Weighted clusters for a compass-type model on the J₁–J₂–J₃ square lattice, K = (−1, −0.5, −1)

Spins 1/2 with Pauli matrices σ = (X, Y, Z) sit on the infinite J₁–J₂–J₃ square lattice. Its 2D cell has one site (A), and A(1,0) is A shifted by (1,0) cells. Each cell's six bonds form three symmetry classes:
class 1, K₁ = −1: x-bonds A–A(1,0), A–A(0,1) (first neighbours, making a connected net)
class 2, K₂ = −0.5: y-bonds A–A(1,1), A–A(1,−1) (second neighbours, making separate nets)
class 3, K₃ = −1: z-bonds A–A(2,0), A–A(0,2) (third neighbours, making separate nets)
H = Σ K σᵞᵢσᵞⱼ counts each bond once. Here γ is the bond's own axis. Bound the ground-state energy per site, e.

Bounds are rounded outwards (lower ones down, upper ones up). Unless stated otherwise, gaps and percentages come from the printed numbers.

Let k₁, k₂, k₃ be the means of ⟨σᵞσᵞ⟩ over each class. Then e = −2k₁ − k₂ − 2k₃. A site's half of its bonds splits by axis into anticommuting sums, with norms (2, 1, 2) at A. Their squares add, so e ≥ −√(2² + 1² + 2²) ≥ −3.0000.

Any state bounds e from above. These repeat a unit along the given cell vectors, perhaps with commuting or disjoint gates on top, so that interval arithmetic can evaluate them on the infinite lattice.
optimized unit | repeated by | e ≤
one unentangled spin | (1,0) (0,1) | −2 + 10⁻⁶
one spin with 6 commuting gates exp(−iθSᶻSᶻ), one a bond, in local axes | (1,0) (0,1) | −2.1456
one 16-site cluster | (4,0) (0,4) | −2.1266
one 16-site cluster joined by four 4-site gates | (4,0) (1,4) | −2.1566

For Anderson's cluster bound, spread one cell's total couplings, −2 for k₁, −1 for k₂ and −2 for k₃, over the matching terms in a cluster, to make an operator W. Averaged over its symmetry copies, ⟨W⟩ = e in the ground state, so e ≥ λ for its lowest eigenvalue λ. The weights can be tuned, and other terms added with weights that cancel over equivalent places, since neither changes that average. These are five of 38 clusters tried with tuned weights, each the best trade-off of bound and simplicity in its size range, except III, picked as a weaker contrast:
I, a tetrahedron with two of its 20 neighbours: A, A(1,0), A(−1,0), A(0,−1), A(0,1), A(0,−3)
II, a tetrahedron with four of its 20 neighbours: A, A(1,0), A(−1,0), A(0,−1), A(1,−1), A(−1,−1), A(1,1), A(−1,1)
III, a tetrahedron with four of its 21 neighbours: A, A(2,0), A(1,1), A(1,−1), A(0,1), A(0,−1), A(2,1), A(2,−1)
IV, a triangle with eight of its 18 neighbours: A, A(1,0), A(0,−1), A(1,−1), A(−1,1), A(−1,0), A(0,1), A(1,1), A(−1,−1), A(2,−1), A(1,−2)
V, a square with eight of its 24 neighbours and two further sites: A, A(1,0), A(1,2), A(0,2), A(0,1), A(1,1), A(−1,1), A(2,1), A(−2,1), A(3,1), A(−1,0), A(2,0), A(−1,2), A(2,2)

The table has certified lower bounds on e, with the number of free weights in brackets. The gap is from a row's best bound to the best trial state's energy, relative to that energy's magnitude, 2.1566.
cluster | sites | bonds by class | equal weights | tuned weights | added pair terms | added four-site terms | gap | seconds
I | 6 | 4+4+3 | −2.8659 | −2.7246 (5) | −2.7211 (15) | −2.7200 (57) | 26% | 0.2
II | 8 | 9+6+5 | −2.7631 | −2.5766 (9) | −2.5425 (33) | not run | 18% | 0.5
III | 8 | 8+4+6 | −2.7861 | −2.6484 (1) | −2.6182 (3) | −2.6062 (6) | 21% | 0.4
IV | 11 | 14+11+8 | −2.5051 | −2.4264 (16) | −2.4013 (69) | not run | 11% | 42
V | 14 | 19+16+12 | −2.4146 | −2.3637 (13) | −2.3589 (60) | not run | 9.4% | 38
On V, tuned weights close 20% of the gap from −2.4146 and added pair terms 1.9%.

Number the sites of V from 1 to 14. Each row's terms share its weight evenly.
for | terms | equal weight | mean in a ground state of that W | tuned weight
k₁ | 1–2, 3–4 | −4/19 | 0.623 | −0.23
k₁ | 1–5, 2–6, 3–6, 4–5 | −8/19 | 0.661 | −0.71
k₁ | 1–11, 2–12, 3–14, 4–13 | −8/19 | 0.591 | −0.36
k₁ | 5–6 | −2/19 | 0.746 | −0.2
k₁ | 5–7, 6–8 | −4/19 | 0.791 | −0.21
k₁ | 7–9, 8–10 | −4/19 | 0.802 | −0.09
k₁ | 7–11, 7–13, 8–12, 8–14 | −8/19 | 0.665 | −0.2
k₂ | 1–6, 2–5, 3–5, 4–6 | −0.25 | 0.053 | −0.44
k₂ | 1–7, 2–8, 3–8, 4–7 | −0.25 | 0.093 | −0.17
k₂ | 5–11, 5–13, 6–12, 6–14 | −0.25 | 0.043 | −0.36
k₂ | 9–11, 9–13, 10–12, 10–14 | −0.25 | 0.139 | −0.03
k₃ | 1–4, 2–3 | −1/3 | 0.510 | −0.43
k₃ | 1–12, 2–11, 3–13, 4–14 | −2/3 | 0.550 | −0.54
k₃ | 5–8, 6–7 | −1/3 | 0.331 | −0.54
k₃ | 5–9, 6–10 | −1/3 | 0.422 | −0.38
k₃ | 11–13, 12–14 | −1/3 | 0.578 | −0.11
Equal weights let k₃ be 0.331 on 5–8 but 0.578 on the equivalent 11–13. Tuning gives these two terms the weights −0.27 and −0.055, and both means become 0.483 in a mixture of the tuned W's lowest states. With these rounded weights, interval Cholesky factorization proves W ≥ −2.3637, so e ≥ −2.3637.

That optimum still tells apart operators that the lattice makes equivalent. Added terms equalize the sets (a), (b) and (c) in turn, each the best of up to four tried, using ten of the 47 further free weights.
set | added terms | mean just before its turn | weight
(a) | X₁X₄, X₂X₃ | 0.718 | −0.009
(a) | X₁X₁₂, X₄X₁₄, X₂X₁₁, X₃X₁₃ | 0.713 | −0.335
(a) | X₅X₈, X₆X₇ | 0.734 | 0.187
(a) | X₆X₁₀, X₅X₉ | 0.697 | −0.002
(a) | X₁₁X₁₃, X₁₂X₁₄ | 0.707 | 0.159
(b) | Y₁Y₄, Y₂Y₃ | −0.224 | −0.015
(b) | Y₁Y₁₂, Y₄Y₁₄, Y₂Y₁₁, Y₃Y₁₃ | −0.227 | −0.343
(b) | Y₅Y₈, Y₆Y₇ | −0.220 | 0.121
(b) | Y₆Y₁₀, Y₅Y₉ | −0.226 | 0.012
(b) | Y₁₁Y₁₃, Y₁₂Y₁₄ | −0.219 | 0.225
(c) | X₅X₁₀, X₆X₉ | 0.622 | −0.069
(c) | X₇X₈ | 0.632 | −0.003
(c) | X₁₁X₁₂, X₁₃X₁₄ | 0.642 | 0.072
The 16 earlier weights are now −0.24, −0.718, −0.334, −0.199, −0.249, −0.051, −0.209, −0.424, −0.18, −0.336, −0.06, −0.489, −0.796, −0.467, −0.363, 0.115. With this rounding, W ≥ −2.3608, so e ≥ −2.3608, a gain of 0.0029. With unrounded weights, the three steps bring 43%, 34% and 23% of the gain. The table's −2.3589 comes from a separate certificate, with all 60 free weights tuned to seven decimals.

The best lower bound is the table's entry for V with added pair terms, whose certificate isn't printed. So −2.3589 ≤ e ≤ −2.1566, which is 0.1566 to 0.3589 below the unentangled state's −2. Diagonalizing 16 sites with periods (3,2) (2,−4) gives an uncertified −2.2439.
uncertified mean | optimum of cluster V | best trial state | difference × coefficient in e
k₁ | 0.6609 | 0.1430 | 1.0358
k₂ | 0.0655 | 0.0568 | 0.0087
k₃ | 0.4858 | 0.9069 | −0.8422
The last column adds up to 0.2023, which is cluster V's gap.

Retuning cluster IV, without added terms, at other values of K₂ gives these bounds, beside its uncertified means:
K₂ | e ≥ | k₁ | k₂ | k₃
−1.1 | −2.8042 | 0.23 | 0.58 | 0.54
−0.9 | −2.6110 | 0.36 | 0.37 | 0.61
−0.7 | −2.4956 | 0.51 | 0.22 | 0.58
−0.3 | −2.3857 | 0.63 | 0.08 | 0.54
−0.1 | −2.3631 | 0.64 | 0.04 | 0.53
0.3 | −2.3857 | 0.63 | −0.08 | 0.54
Used as a trial state at another K₂, the original ground state has energy e + (2k₂)(K₂ + 0.5), which can't be below that row's bound. Since e ≤ −2.1566, K₂ = 0.3 gives k₂ ≥ (−2.3857 + 2.1566)/1.6 ≥ −0.144 and K₂ = −1.1 gives k₂ ≤ (−2.8042 + 2.1566)/(−1.2) ≤ 0.540.